The anatomy of a DQG certificate for H₂CNPH, (7e, 7o)

The model geometry is C1, with these bond lengths in Å: C–N 1.27; P–N 1.69; C–H1 1.10; C–H2 1.10; P–H3 1.43. Angles: P–N–C 130°, H1–C–N 124°, H2–C–N 119°, H3–P–N 95°. Dihedrals: P–N–C–H1 −12°, H2–C–N–P 168°, H3–P–N–C 136°. H is the Coulomb Hamiltonian of 7 electrons in the 7 natural orbitals of a doublet CASSCF/cc-pVDZ solution, with 12 inner orbitals kept full. This finite model is defined by its integrals in double precision, and its lower bounds say nothing about the continuum.

Orbitals (main atomic weights):
1: σ(C–N, C–H1); N 2p 34%, C 2s 25%, C 2p 21%
2: σ(C–N, C–H1); C 2p 46%, H1 1s 32%
3: π(C–N); N 2p 54%, C 2p 42%
4: P 3p
5: π*(C–N); C 2p 53%, N 2p 43%
6: σ*(C–N, C–H1); C 2s 35%, H1 1s 29%, N 2p 14%
7: σ*(C–N, C–H1); C 2p 44%, H1 1s 23%

The determinant Φ with occupations |2221000⟩ and unpaired spins up lies at −434.7456 hartree. E is H's lowest doublet eigenvalue, in millihartree (mEh) from there, and −E will be called the correlation energy. Which spin and symmetry blocks of the D, Q and G conditions carry the lower bound, and which squares hold its slack?

Energy bounds are rounded outwards (lower ones down, upper ones up). The gaps and percentages that follow come from the printed numbers, except the channels' shares in Φ and Ψ, which are rounded to add up to 100%.

⟨H⟩ is linear in the one- and two-electron density matrices (the moments), so its minimum under conditions that every state obeys is a lower bound, here certified in interval arithmetic. The minimizing moments are called the optimum. With annihilators a, occupations n = a†a and their total N, ⟨B†B⟩ ≥ 0 for any linear combination B of monomials aa (D), a†a† (Q) or a†a (G). The moments are averaged over the doublet (Φ's and Ψ's below, too), and obey the sum rules ⟨S²⟩ = 3/4 and ⟨X(N − 7)⟩ = 0 for X = 1 or a†a. So the 7 electrons form 15/2 singlet and 27/2 triplet pairs, as do the 7 holes. The singlet operators are P(p,q) = (a_p↑a_q↓ + a_q↑a_p↓)/√2, P(p,p) = a_p↑a_p↓ and C(p,q) = (a†_p↑a_q↑ + a†_p↓a_q↓)/√2, and the triplets are represented by R(p,q) = a_p↑a_q↑ and M(p,q) = a†_p↑a_q↓. Each condition thus splits into a singlet and a triplet channel, which are matrices with a row for each operator.

Full CI (784 doublet functions) gives a state Ψ with the leading weights |2221000⟩ 0.945, |2201200⟩ 0.027, |1211110⟩ 0.0050, |1121011⟩ 0.0039, |2111101⟩ 0.0036, |2021002⟩ 0.0023 and occupations 1.983, 1.979, 1.930, 1.000, 0.071, 0.021, 0.016. Ψ proves E ≤ −83.42 and is numerically exact, so a lower bound's gap to that is its own slack. DQG gives E ≥ −91.89 in 0.7 s, a gap of 8.47 mEh, or 10% of the correlation energy.

The multipliers found write H − L = Σ w B†B, with L the bound and w ≥ 0 in mEh, up to the sum rules and the spin average. So in Φ the squares add up to −L = 91.89 mEh. These are the largest, with the leading terms of each normalized B (all such details are uncertified).
block | terms of B that annihilate Φ | its other terms | w | ⟨B†B⟩ in Φ | product
G singlet | 0.49 C(1,6) + 0.45 C(2,7) + 0.38 C(3,5) + … | 0.15 C(5,3) − 0.13 C(2,2) + 0.10 C(4,4) + 0.09 C(3,3) + 0.07 C(6,1) + … | 1472 | 0.032 | 47.1
G singlet | 0.46 C(2,6) − 0.45 C(2,7) + 0.38 C(6,7) + … | −0.18 C(4,4) + 0.10 C(1,1) − 0.10 C(2,2) + 0.09 C(3,3) − 0.05 C(7,2) + … | 962 | 0.0072 | 6.93
G triplet | 0.40 M(1,6) + 0.36 M(2,7) − 0.30 M(1,1) + … | −0.07 M(5,3) − 0.04 M(6,1) − 0.03 M(7,2) − 0.02 M(5,4) − 0.02 M(7,1) + … | 810 | 0.0082 | 6.64
Q singlet | 0.66 P†(2,2) + 0.54 P†(1,1) − 0.34 P†(1,2) + … | 0.08 P†(6,6) + 0.07 P†(5,5) + 0.05 P†(7,7) − 0.03 P†(6,7) − 0.02 P†(4,5) + … | 298 | 0.014 | 4.17
That is 71% of the sum.

In Ψ they add up to the gap, and the bound would be exact if every B annihilated Ψ. These are the largest there.
block | terms of B that annihilate Φ | its other terms | w | ⟨B†B⟩ in Ψ | product
G singlet | 0.49 C(1,6) + 0.45 C(2,7) + 0.38 C(3,5) + … | 0.15 C(5,3) − 0.13 C(2,2) + 0.10 C(4,4) + 0.09 C(3,3) + 0.07 C(6,1) + … | 1472 | 0.00047 | 0.692
G triplet | 0.48 M(1,5) − 0.48 M(3,5) + 0.37 M(2,5) + … | −0.08 M(4,4) + 0.08 M(5,3) − 0.03 M(6,3) − 0.03 M(7,3) − 0.02 M(5,1) + … | 202 | 0.0034 | 0.687
G singlet | 0.62 C(2,3) − 0.36 C(2,5) + 0.32 C(5,6) + … | −0.15 C(3,3) + 0.09 C(1,1) + 0.06 C(4,4) + 0.04 C(2,2) + … | 138 | 0.0046 | 0.635
G singlet | −0.38 C(1,5) − 0.34 C(3,6) − 0.29 C(3,7) + … | 0.55 C(4,4) − 0.18 C(1,1) − 0.12 C(2,2) + … | 427 | 0.0011 | 0.470
That is 29% of the sum.

Each channel's share of those two sums, over all its squares before rounding, and the bound without it:
channel | rows | in Φ | in Ψ | E ≥ without it | factor on the gap
D singlet | 28 | 6% | 5% | −94.47 | ×1.30
D triplet | 21 | < 1% | 8% | −92.66 | ×1.09
Q singlet | 28 | 7% | 7% | −95.38 | ×1.41
Q triplet | 21 | < 1% | 2% | −92.00 | ×1.01
G singlet | 49 | 69% | 53% | −412 | ×38.8
G triplet | 49 | 18% | 25% | −101.24 | ×2.10

Without the G singlet, the optimum violates G, for example on orbitals 1, 2 [σ(C–N, C–H1)] and 6, 7 [σ*(C–N, C–H1)]. Take B₁ = a†₂↑a₆↑, B₂ = a†₂↑a₁↑ and B₃ = a†₇↑a₆↑.
rounded mean of | Ψ | optimum
B₁†B₁ = (1−n₂↑)n₆↑ = n₆↑ − n₂↑n₆↑ | 0.004 | 0.076
B₂†B₂ = n₁↑(1−n₂↑) = n₁↑ − n₁↑n₂↑ | 0.010 | 0.050
B₃†B₃ = n₆↑(1−n₇↑) = n₆↑ − n₆↑n₇↑ | 0.010 | 0.041
B₁†B₂ = (1 − n₂↑)a†₆↑a₁↑ | 0.000 | −0.067
B₁†B₃ = −n₆↑a†₇↑a₂↑ | 0.000 | −0.059
B₂†B₃ = a†₁↑a₂↑a†₇↑a₆↑ = a†₁↑a†₇↑a₆↑a₂↑ | −0.005 | −0.053
For B = B₁ + B₂ + B₃, the last column gives ⟨B†B⟩ = 0.076 + 0.050 + 0.041 − 2×0.067 − 2×0.059 − 2×0.053 = −0.191, against 0.014 in Ψ.

Without the G triplet, the optimum violates G, for example on orbitals 2 [σ(C–N, C–H1)] and 7 [σ*(C–N, C–H1)]. Take B₁ = a†₇↑a₇↓ and B₂ = a†₂↑a₂↓.
rounded mean of | Ψ | optimum
B₁†B₁ = (1−n₇↑)n₇↓ = n₇↓ − n₇↑n₇↓ | 0.0053 | 0.0008
B₂†B₂ = (1−n₂↑)n₂↓ = n₂↓ − n₂↑n₂↓ | 0.0048 | −0.0007
B₁†B₂ = a†₇↓a₇↑a†₂↑a₂↓ = a†₂↑a†₇↓a₇↑a₂↓ | −0.0022 | −0.0037
The last column's −0.0007 for B₂ is already impossible, and the cross term makes it worse. For B = B₁ + B₂, ⟨B†B⟩ = 0.0008 − 0.0007 − 2×0.0037 = −0.0073, against 0.0057 in Ψ.

Without the Q singlet, the optimum violates Q, for example on orbitals 3 [π(C–N)] and 4 [P 3p]. Take B₁ = a†₃↑a†₃↓ and B₂ = a†₄↑a†₄↓.
rounded mean of | Ψ | optimum
B₁†B₁ = (1−n₃↑)(1−n₃↓) = 1 − n₃↑ − n₃↓ + n₃↑n₃↓ | 0.029 | 0.032
B₂†B₂ = (1−n₄↑)(1−n₄↓) = 1 − n₄↑ − n₄↓ + n₄↑n₄↓ | 0.002 | −0.001
B₁†B₂ = a₃↓a₃↑a†₄↑a†₄↓ = a†₄↑a†₄↓a₃↓a₃↑ | 0.000 | −0.047
The last column's −0.001 for B₂ is already impossible, and the cross term makes it worse. For B = B₁ + B₂, ⟨B†B⟩ = 0.032 − 0.001 − 2×0.047 = −0.063, against 0.031 in Ψ.

Without the D singlet, the optimum violates D, for example on orbitals 4 [P 3p] and 5 [π*(C–N)]. Take B₁ = a₅↓a₅↑ and B₂ = a₄↓a₄↑.
rounded mean of | Ψ | optimum
B₁†B₁ = n₅↑n₅↓ | 0.029 | 0.034
B₂†B₂ = n₄↑n₄↓ | 0.001 | 0.002
B₁†B₂ = a†₅↑a†₅↓a₄↓a₄↑ | 0.000 | −0.036
In the last column the cross term's size exceeds the Cauchy–Schwarz limit √(0.034×0.002) = 0.008. For B = B₁ + B₂, ⟨B†B⟩ = 0.034 + 0.002 − 2×0.036 = −0.036, against 0.030 in Ψ.

Without the D triplet, the optimum violates D, for example on orbitals 1, 2 [σ(C–N, C–H1)] and 6, 7 [σ*(C–N, C–H1)]. Take B₁ = a₇↑a₁↑ and B₂ = a₆↑a₂↑.
rounded mean of | Ψ | optimum
B₁†B₁ = n₁↑n₇↑ | 0.0062 | 0.0065
B₂†B₂ = n₂↑n₆↑ | 0.0064 | 0.0052
B₁†B₂ = a†₁↑a†₇↑a₆↑a₂↑ | −0.0055 | −0.0063
In the last column the cross term's size exceeds the Cauchy–Schwarz limit √(0.0065×0.0052) = 0.0058. For B = B₁ + B₂, ⟨B†B⟩ = 0.0065 + 0.0052 − 2×0.0063 = −0.0009, against 0.0016 in Ψ.